Frustrating spins 1/2 on an 8-site fragment of the face-centred cubic lattice

All 8 sites have spin s = 1/2. H = Σ J Sᵢ·Sⱼ over 17 bonds:
J = 1 on 1–4, 1–5, 2–4, 2–5, 3–5, 4–6, 4–7, 4–8, 5–7, 5–8
J = x on 1–2, 1–3, 2–6, 3–7, 4–5, 6–8, 7–8
As x rises from 0, bound the first point x* at which the ground state's total spin changes.

Bounds are rounded outwards (lower ones down, upper ones up), and the intercepts and slopes of the states' lines are rounded up. Percentages come from the printed bounds.

Write H = A + xB. For x ≤ 0, Lieb–Mattis applies to the sublattices {1,2,3,6,7,8} and {4,5}, of spins 6×1/2 = 3 and 2×1/2 = 1, so S = 2. Let E be the lowest energy with S = 2, and F that of the other 4 sectors. Certified diagonalization (<0.1 s) gives, at x = 0:
S | multiplets | energy ≥ | slope ⟨B⟩ ≤
0 | 14 | −2.501 | −0.749
1 | 28 | −3.082 | 0.686
2 | 20 | −3.477 | 1.678
3 | 7 | −0.915 | 1.708
4 | 1 | 2.499 | 1.751

Split B into solvable pieces, with S(…) summing spins:
  0.5 S₁·S(2,3) ≥ −0.5×(1/2)×(1 + 1) = −0.5; likewise S₂·S(1,6), S₇·S(3,8) and S₈·S(6,7)
  0.5 S₃·S(1,7) ≥ −0.5×(1/2)×(1 + 1) = −0.5; likewise S₆·S(2,8)
  S₄·S₅ ≥ −(1/2)×(1/2 + 1) = −0.75
Pairs in several pieces get their full J: 2×0.5 = 1 on 1–2, 1–3 (and pairs equivalent by symmetry). So B ≥ −4×0.5 − 2×0.5 − 0.75 = −3.75. By Weyl, F ≥ −3.082 − 3.75x while E's state at x = 0 gives E ≤ −3.476 + 1.678x, so x* ≥ 0.394/5.428 ≥ 0.0725.

E and F are concave, so they lie above their chords and below their states' lines ⟨A⟩ + x⟨B⟩. The spin holds while one of E's lines is under F's chords, and has changed once one of F's lines is under E's chords. A coarse scan first finds the spin changed at x = 0.5, so start there.
x = 0.5: E ≥ −2.653 with line −3.454 + 1.604x, and F ≥ −3.165 (S = 0) with line −2.323 − 1.682x.
  −3.476 + 1.678x minus F's chord is −0.394 at 0 and 0.528 at 0.5, so x* ≥ 0.5×0.394/0.922 ≥ 0.21.
  −2.323 − 1.682x minus E's chord is 1.154 at 0 and −0.511 at 0.5, so x* ≤ 0.5×1.154/1.665 ≤ 0.35.
x = 0.3: E ≥ −2.978 with line −3.47 + 1.645x, and F ≥ −2.964 (S = 1) with line −2.989 + 0.086x.
  [0, 0.3] is safe: at worst, at 0.3, −2.976 < −2.964.
  −3.47 + 1.645x minus F's chord is −0.0125 at 0.3 and 0.5175 at 0.5, so x* ≥ 0.3 + 0.2×0.0125/0.53 ≥ 0.3047.
  −2.989 + 0.086x minus E's chord is 0.0148 at 0.3 and −0.293 at 0.5, so x* ≤ 0.3 + 0.2×0.0148/0.3078 ≤ 0.3097.
x = 0.312: E ≥ −2.9577 with line −3.4701 + 1.6428x, and F ≥ −2.9631 (S = 1) with line −2.9826 + 0.0628x.
  −3.4701 + 1.6428x minus F's chord is −0.01326 at 0.3 and 0.0055536 at 0.312, so x* ≥ 0.3 + 0.012×0.01326/0.0188136 ≥ 0.3084.
  −2.9826 + 0.0628x minus E's chord is 0.01424 at 0.3 and −0.0053064 at 0.312, so x* ≤ 0.3 + 0.012×0.01424/0.0195464 ≤ 0.3088.

So 0.3084 ≤ x* ≤ 0.3088. The width is 0.13% of the lower end, and Weyl's bound reached 24% of that end. To first order in x, S = 1 would cross at (−3.082 + 3.477)/(1.678 − 0.686) ≈ 0.398. Classical spins start to cant near 0.302. Further diagonalization finds a ground state with S = 1 at x = 0.31; S = 0 at x = 0.5, 1, 1.5, 2, 3, 5 and 10.